Temple and Schur bounds for Cr₂Ni₂ as an open chain of 4

Sites 1, 4 are Cr³⁺ (s = 3/2); sites 2, 3 are Ni²⁺ (s = 1). H = Σ J Sᵢ·Sⱼ over 3 bonds (model values, cm⁻¹):
J = 12 on 1–2, 3–4
J = −4 on 2–3
Bound E(S), the lowest energy of total spin S, and find the ground state's spin.

Bounds are rounded outwards (lower ones down, upper ones up), and the squared elements w and the terms of Schur's sum are rounded up. Errors and differences come from the printed numbers.

With S(…) summing spins, H is H₀ = 12 S₁·S₂ + 12 S₃·S₄ plus V = −4 S₂·S₃. If S(1,2) and S(3,4) have spins a and b, H₀ has Kambe's levels ε = 6 a(a+1) + 6 b(b+1) − 69. Also −4 S₂·S₃ ≥ −4×1×1 = −4.

By Weyl, a sector's nth level is at least its nth ε − 4; ρ is this bound for n = 2. Its first Kambe state has ⟨H⟩ = η ≥ E, where each bond of V adds J × projection factors × the dot product of the groups it joins. V's squared elements w to other states follow from 6j symbols, and only nonzero ones are listed. Temple gives E ≥ η − Σw/(ρ − η) if η < ρ. The Schur complement gives E ≥ L if L < ρ and Σ w/(ε − 4 − L) ≤ η − L.

S = 1, 7 multiplets: (a, b) = (1/2, 1/2) at ε = −60, (1/2, 3/2) at −42, (3/2, 1/2) at −42, (3/2, 3/2) at −24, …
  η = −60 − 4×(−2/3)×(−2/3)×(1/4) = −544/9, between −60.4445 and −60.4444, and ρ = −46.
  To (1/2, 3/2) at −42: w = 4²×20/81 < 3.951
  To (3/2, 1/2) at −42: w = 4²×20/81 < 3.951
  To (3/2, 3/2) at −24: w = 4²×125/162 < 12.35
  Temple: E ≥ −60.4445 − 20.252/14.4444 ≥ −61.847.
  Schur: L = −61.331 works, as 3.951/15.331 + 3.951/15.331 + 12.35/33.331 ≤ 0.2578 + 0.2578 + 0.3706 = 0.8862 ≤ 0.8865.

S = 0, 3 multiplets: (a, b) = (1/2, 1/2) at ε = −60, (3/2, 3/2) at −24, (5/2, 5/2) at 36.
  η = −60 − 4×(−2/3)×(−2/3)×(−3/4) = −176/3, between −58.66667 and −58.66666, and ρ = −28.
  To (3/2, 3/2) at −24: w = 4²×25/18 < 22.223
  Temple: E ≥ −58.66667 − 22.223/30.66666 ≥ −59.392.
  Schur: L = −59.375 works, as 22.223/31.375 ≤ 0.70831 ≤ 0.70833.

Diagonalization certifies −61.13589 ≤ E(1) ≤ −61.13588. Errors from that upper end, relative to η − E ≈ −60.4444 + 61.13588 = 0.69148, with Schur and Ritz keeping the lowest Kambe states exactly:
  Weyl: ≥ −64 (414%)
  Temple: ≥ −61.847 (103%)
  1 state: ≥ −61.331 (28%), ≤ −60.4444 (100%)
  3 states: ≥ −61.177 (5.9%), ≤ −60.858 (40%)
  6 states: ≥ −61.13594 (<0.01%), ≤ −61.13542 (0.067%)
Second-order perturbation theory, −60.4444 − 3.951/18 − 3.951/18 − 12.35/36 ≈ −61.226, is too low by 13% of η − E.

For other spins Weyl gives E(2) ≥ −46 from (1/2, 3/2), E(3) ≥ −28 from (3/2, 3/2), E(4) ≥ 2 from (3/2, 5/2), and no less for the rest. So S = 1 is lowest, by between −59.375 + 61.13588 = 1.76088 and −58.66666 + 61.13589 = 2.46923 cm⁻¹.